C–H stretches of 1-bromopropyne with 2 quanta

In 1-bromopropyne (SMILES CC#CBr), take 3 C–H bonds that share their C atom, and no other motion. With Δrᵢ a bond's extension and Morse parameters a = 1.95 Å⁻¹, let xᵢ = aᵢΔrᵢ ∈ ℝ, pᵢ = −i∂/∂xᵢ and yᵢ = 1 − exp(−xᵢ). Masses, angles and B3LYP/def2-SVP force constants, rounded, give in cm⁻¹

H = 68.9(p₁² + p₂² + p₃²) − 3.25(p₁p₂ + p₁p₃ + p₂p₃) + 34700(y₁² + y₂² + y₃²) + 410(y₁y₂ + y₁y₃ + y₂y₃).

With eigenvalues E₀ ≤ E₁ ≤ … counted by multiplicity, enclose the cluster E₄ to E₉, in which the bonds share 2 quanta. All claims are about this model, not about experiment.

Bounds, including derived ones and the highest Ritz value, are rounded outwards (lower ones down, upper ones up), and the fraction paid for each cross term is rounded up. Percentages come from the printed numbers.

Uncoupled, the Morse levels are 3092.462(v + ½) − 68.9(v + ½)². In products of those states the cluster's diagonal energies are 10360.8 for |200⟩, |020⟩, |002⟩; 10499.4 for |110⟩, |101⟩, |011⟩. Moving one quantum gives elements such as ⟨200|H|110⟩ = −34.8 and ⟨110|H|101⟩ = −25.5; for harmonic bonds 1 and 2 with a single quantum it would be −1.625·22.44 + 205/22.44 = −27.3, where 22.44 is √(34700/68.9). The eigenvalues of this block are the usual local-mode estimate, and are not bounds.

To count levels, pay for each cross term out of its two squares (2|ab| ≤ a² + b²). That leaves 0.952 of the pᵢ² terms and 0.988 of the yᵢ² terms, so H is at least a sum of Morse oscillators with levels 2999.171(v + ½) − 65.5928(v + ½)². It gives E₄ ≥ 10054.3, which is 263 too low. But it has just 10 states with at most 2 quanta, and the lowest of the others, |003⟩, proves E₁₀ ≥ 12659.9.

That is 2128 above the highest Ritz value in those 10 products, 10532.03, so Temple's inequality, with that Ritz vector's variance, gives E₉ ≥ 10527.14. For the other levels it would divide by spacings inside the cluster. Lehmann's method needs only the outer gap: if (H − λ)(H − 12659.9) is negative on a j-dimensional space, then E_(10−j) > λ. The table gives the distance between Lehmann's and Ritz's bounds before rounding, for three levels and for the widest in the cluster, which is also given relative to the cluster's spread of 213.

quanta in the basis | functions | E₀ | E₄ | E₉ | widest | widest/spread | time
≤ 2 | 10 | 0.067 | 8.6 | 4.9 | 8.6 | 4.0% | 50 ms
≤ 4 | 35 | 0.00060 | 1.3 | 0.64 | 1.3 | 0.61% | 60 ms
≤ 6 | 84 | 1.1×10⁻⁵ | 0.016 | 0.011 | 0.016 | 0.0075% | 100 ms
≤ 8 | 165 | 6.4×10⁻⁷ | 0.00046 | 0.00031 | 0.00046 | 0.00022% | 500 ms

The best enclosures are 4586.63313 ≤ E₀ ≤ 4586.63314 and the following. The last column is the Ritz state's weight on products with all quanta in one bond, uncertified.

level | enclosure | block's eigenvalue | which is | weight
E₄ | [10317.3916, 10317.3921] | 10320.63 | too high | 0.77
E₅, E₆ | [10352.3453, 10352.3458] | 10354.80 | too high | 0.96
E₇ | [10484.2246, 10484.2251] | 10486.27 | too high | 0.23
E₈, E₉ | [10530.2392, 10530.2396] | 10532.01 | too high | 0.04

The same calculation encloses the lower clusters. The lowest 3 levels of a cluster span [77.576, 77.577] with 1 quantum and [34.953, 34.955] with 2. So for these C–H bonds the span provably shrinks from 1 to 2 quanta.

Gaps and ratios use the printed bounds unless stated. Intermediate decimals and uncertified values are each rounded from full precision.